A moment bootstrap for the Hubbard model on the two-leg ladder at n = 1

Spin-½ electrons move on an infinite one-dimensional lattice with sites A and B in each cell. Each cell's bonds, with the far end's cell offset in brackets, are of two types:
  α (legs): A–A(1), B–B(1)
  β (rungs): A–B
Each site has three bonds.

  H = −Σ_bonds t T_ij + Σ_sites (U/2) q_i²,

with T_ij = Σ_σ (c†_iσ c_jσ + h.c.) and q_i = n_i − 1. Here t = 1 and U = 8. There is n = 1 electron per site, and e is the ground-state energy per site. Which families of operators raise the lower bound on e most?

Bounds on e are rounded outwards (lower ones down, upper ones up). Gaps and percentages come from the rounded bounds.

For any operators O_a, the matrix ⟨O_a† O_b⟩ is positive semidefinite. The expectation values (moments) of a ground state averaged over the symmetries of H, particle–hole included, obey this. So the least energy of all symmetric moments that do, and that have the given density, is a lower bound, which a sum of squares certifies. Sites are named by position, so B1 is site B of cell 1. The equation of motion
  [c↑(A1), H] = −[c↑(A0) + c↑(B1) + c↑(A2)] + 8(n↓(A1) − ½) c↑(A1)
suggests which O to try.

Positive density matrices on single bonds, kept throughout, give e ≥ −1.6056. At that optimum the amplitudes g = ⟨c†_i↑ c_j↑⟩ around a site have Σg² = 3 × 0.416² ≈ 0.519, above Pauli's limit ⟨n↑⟩(1 − ⟨n↑⟩) = 0.500 × 0.500 ≈ 0.250. Operators are taken from windows: those of radius 0 to 4, counted in bonds, around the sites A0 A1 hold 2, 6, 10, 14 and 18 sites. Taking as O every c_i and c†_i in the largest window gives −1.1849. That optimum has Σg² = 3 × 0.237² ≈ 0.169. The site is empty, spin up, spin down or doubly occupied with probabilities 0.030, 0.470, 0.470 and 0.030, for which Cauchy–Schwarz allows 0.470(√0.030 + √0.030)² ≈ 0.056, so no state has these moments. Adding b_iσ = (2n_i,−σ − 1)c_iσ gives −0.5836. With windows of radius 0, 1, 2, 3 and 4 this bound is −1.6056, −0.6310, −0.5875, −0.5838 and −0.5836.

Upper bounds come from trial states. Uncorrelated sites, filled at random so as to minimize just the on-site terms, have energy 0. A Hartree–Fock state in a doubled cell (local spins up to 0.46, hardly any net spin) gives e ≤ −0.3568. Matrix-product states of bond dimension 16, 40 and 100 give e ≤ −0.4099, −0.4247 and −0.4259. A gap is the distance from a lower bound to −0.4259, relative to the energy 0.4259 gained over the uncorrelated sites.

Each round now tries every remaining family and keeps the best. One-site operators fill the window of radius 3, and the others that of radius 2, which has 12 bonds. Here a pair i, j is a bond; a triple i, j, k is any three connected sites; S is the spin. Adjoints and all spin components are included. The 4-site ρ is the density matrix of the sites A0 B0 A1 B1. A ground state also has ⟨[H, O]⟩ = 0, which is tried for number-conserving O of low degree whose equation needs no new moments. Trials above a size limit were skipped. Each entry is the rise of the rounded lower bound, in percent of the distance 0.1577 from −0.5836 to the upper bound, and 0 stands for anything under 0.05.
family | new moments at first | round 1 | round 2 | round 3 | round 4 | round 5
{n_i, n_i², S_i, c†_i c_j} | 107 | 0 | 0 | 0 | 0.2 | not tried
{c_i c_i, c_i c_j} | 42 | 0 | 0 | 0 | 0.1 | 0.1
q_i c_j | 60 | 12.0 | 0.6 | 0.3 | not tried | not tried
S_i c_j | 80 | 64.2 | kept | kept | kept | kept
c†_i c_j c_j | 59 | 2.7 | 0.4 | 0.3 | not tried | not tried
{c†_i b_j, b†_i b_j} | 215 | 0 | 0 | 0 | not tried | not tried
S_i b_j | 80 | 36.3 | 11.0 | kept | kept | kept
c†_i c_j c_k | 774 | 10.3 | 5.2 | 3.1 | kept | kept
q_i q_j c_k | 314 | 0 | 0 | 0 | not tried | not tried
4-site ρ | 160 | 0.4 | 1.9 | 3.0 | 1.7 | kept
⟨[H, O]⟩ = 0 | 0 | no equations | no equations | no equations | 0.6 | 0.1
Once S_i c_j is in, the gain from 4-site ρ grows from 0.4% to 1.9%. Most of what S_i b_j offered in round 1 is also supplied by S_i c_j. Most of what q_i c_j offered in round 1 is also supplied by S_i c_j.

In the ladder each row adds to those above it. The last columns are some uncertified means at one optimum. Sums and limits use their unrounded values.
added | moments | largest matrix | seconds for this solve alone | lower bound | gap | q_i² | T_ij on α | T_ij on β | S_i·S_j on α | S_i·S_j on β | Σg² | its Cauchy–Schwarz limit
bonds only | 13 | 4 | <0.1 | −1.6056 | 277% | 0.223 | 1.664 | 1.664 | −0.583 | −0.583 | 0.519 | 0.173
c_i | 21 | 18 | <0.1 | −1.1849 | 178% | 0.060 | 0.950 | 0.950 | −0.705 | −0.705 | 0.169 | 0.056
b_i | 37 | 36 | <0.1 | −0.5836 | 37% | 0.095 | 0.663 | 0.603 | −0.498 | −0.477 | 0.078 | 0.086
S_i c_j | 117 | 60 | <0.1 | −0.4823 | 13% | 0.099 | 0.627 | 0.503 | −0.363 | −0.294 | 0.065 | 0.089
S_i b_j | 248 | 84 | 0.2 | −0.4650 | 9.2% | 0.098 | 0.604 | 0.505 | −0.376 | −0.313 | 0.062 | 0.088
c†_i c_j c_k | 1449 | 204 | 7 | −0.4601 | 8.0% | 0.097 | 0.601 | 0.496 | −0.370 | −0.305 | 0.061 | 0.088
4-site ρ | 1549 | 204 | 7 | −0.4574 | 7.4% | 0.097 | 0.599 | 0.492 | −0.369 | −0.307 | 0.060 | 0.087
⟨[H, O]⟩ = 0 | 1549 | 204 | 8 | −0.4572 | 7.3% | 0.097 | 0.599 | 0.490 | −0.369 | −0.307 | 0.060 | 0.087
A spin with three neighbours has Σ_j S_i·S_j ≥ −1.25. In the row 'b_i', a site holds a spin with probability 0.905, which allows −1.131, yet the sum is −1.473. The later rows respect this to 0.01.

From the bound −0.4572 after round 5, leaving out c_i costs 0.1292; b_i costs 0.1156; S_i c_j costs 0.0379; S_i b_j costs 0.0150; c†_i c_j c_k costs 0.0029; 4-site ρ costs 0.0020; ⟨[H, O]⟩ = 0 costs 0.0002.

The gap 0.0313 of the best bound splits among the terms of H by the difference of their uncertified means:
term | coefficient per site | mean in the bound | in the best trial state | part of the gap
q_i² | 4 | 0.097 | 0.088 | −0.036
T_ij on α bonds | −1 | 0.599 | 0.528 | 0.071
T_ij on β bonds | −0.5 | 0.490 | 0.498 | −0.004

Result: −0.4572 ≤ e ≤ −0.4259, a gap of 7.3%. The best mean-field energy found, −0.3568, is too high by 0.0691 to 0.1004.